Heat-bath dynamics of sequences of 3 letters with forbidden neighbours

Each site of an infinite chain holds one of a, b, c. There may be no string bb, ca or cc. A configuration's weight has a factor 3 for each a. At rate 1 each site is redrawn given all the others. Bound the generator's gap Δ in equilibrium.

All bounds are rounded outwards (lower ones down, upper ones up). The percentage width comes from the printed bounds, as does the percentage after “at least”, which is rounded down.

Minus the generator is H = Σhᵢ, with projectors hᵢ = 1 − (conditional average over site i). In each context, with a dot for that site, the odds of a:b:c are
3:1:0 in a·a a·c
3:0:1 in a·b b·b
Elsewhere its value is forced.
The moves connect all fillings of 3 or more sites, so only constants are invariant.

H² is H plus anticommutators, and only nearby ones can be negative. They obey {hᵢ,hⱼ} ≥ −c(hᵢ + hⱼ), with c the largest canonical correlation below 1 between the two sites, given the rest. The leading cases, one for each nonzero value:
context | joint weights | c²
a··a | [[9,3,0], [3,0,0], [0,1,0]] | 1/4
b··a | [[9,3,0], [0,0,0], [0,1,0]] | 9²/(12·1·9·4) = 3/16
So c ≤ 1/2: H² ≥ (1 − 2c)H just fails.

The transfer matrix on a, b, c is [[3,1,1], [3,0,1], [0,1,0]]. From (x + 1)x(x − 4) = 0 its top eigenvalue is 4, with left vector (3, 1, 1) and right (5, 4, 1). So P(aa) = 9/16, P(ab) = 3/20, P(ac) = 3/80, P(ba) = 3/16, P(bc) = 1/80, P(cb) = 1/20.

Upper bounds. A test function Σₓe^(ikx)uₓ gives Δ ≤ f/S, its Dirichlet form over its variance, per site. Below, [w] is 1 where the string w occurs and 0 elsewhere. For u = [b] − [c] at k = π, f sums probability × rate × |change|² over one direction of each move that contributes: (c→a) 1/20 × 3/4 × 1; a(b→a) 3/20 × 3/4 × 1. S is the Fourier sum of the covariances at all distances. The best few distinct bounds from each length of string, with k the best multiple of π/2 or π/3 for each u:
u | mean | covariance at distance 0, 1, … | k | S | f | Δ ≤
[b] | 1/5 | 4/25, −1/25, 1/100 | π | 4/15 | 9/80 | 27/64
[c] | 1/20 | 19/400, −1/400, 1/1600 | π | 13/240 | 3/80 | 9/13
[a] − [b] | 11/20 | 259/400, −31/400, 31/1600 | π | 41/48 | 39/80 | 117/205
[b] − [c] | 3/20 | 91/400, −17/200, 17/800 | π | 109/240 | 3/20 | 36/109
[ba] | 3/16 | 39/256, −9/256, 0 | π | 57/256 | 147/1280 | 49/95
[cb] | 1/20 | 19/400, −1/400, 1/1600 | π | 13/240 | 3/80 | 9/13
[baa] | 9/64 | 495/4096, −81/4096, −81/4096 | π | 495/4096 | 153/2048 | 34/55
[cba] | 3/64 | 183/4096, −9/4096, −9/4096 | π | 183/4096 | 339/10240 | 226/305
Optimizing u on 2, 3, 4, 5, 6 sites (3, 6, 12, 24, 48 parameters, 0.05 s) gives Δ ≤ 0.3291, 0.32623, 0.325998, 0.325994, 0.325994 at k = π.

Lower bounds. Let εₘ be the least nonzero level of m consecutive terms with the worst fixed boundary. Terms more than 1 apart commute, so their products are ≥ 0, and ‖h‖ ≤ 1. Squaring the block and adding its translates, as Knabe did, then gives Δ ≥ (mεₘ − 1)/(m − 1). Gosset and Mozgunov's weights j(m + 1 − j) on the terms give (75/77)(ε₈ − 1/15) at m = 8. A semidefinite program also finds a γ for which H² − γH splits into positive m-term pieces and positive distant products, so Δ ≥ γ.
m | largest matrix | εₘ ≥ | that boundary | Knabe | Gosset–Mozgunov | unknowns in the program | γ | seconds
2 | 4 | 1/2 | a…a | none | none | 4 | 0.249 | 0.03
3 | 8 | 0.4105 | a…a | 0.115 | 0.153 | 26 | 0.3212 | 0.04
4 | 16 | 0.3789 | a…a | 0.171 | 0.212 | 126 | 0.32588 | 0.06
5 | 32 | 0.3624 | a…a | 0.203 | 0.240 | 550 | 0.325989 | 0.2
6 | 64 | 0.3526 | a…a | 0.223 | 0.254 | – | not run | <0.01
7 | 128 | 0.3463 | a…a | 0.237 | 0.262 | – | not run | 0.03
8 | 256 | 0.3420 | a…a | 0.248 | 0.268 | – | not run | 0.1

So 0.325989 ≤ Δ ≤ 0.325994, a width of 0.0015% of the upper bound. The level ε₈ exceeds Δ by at least 4.9%.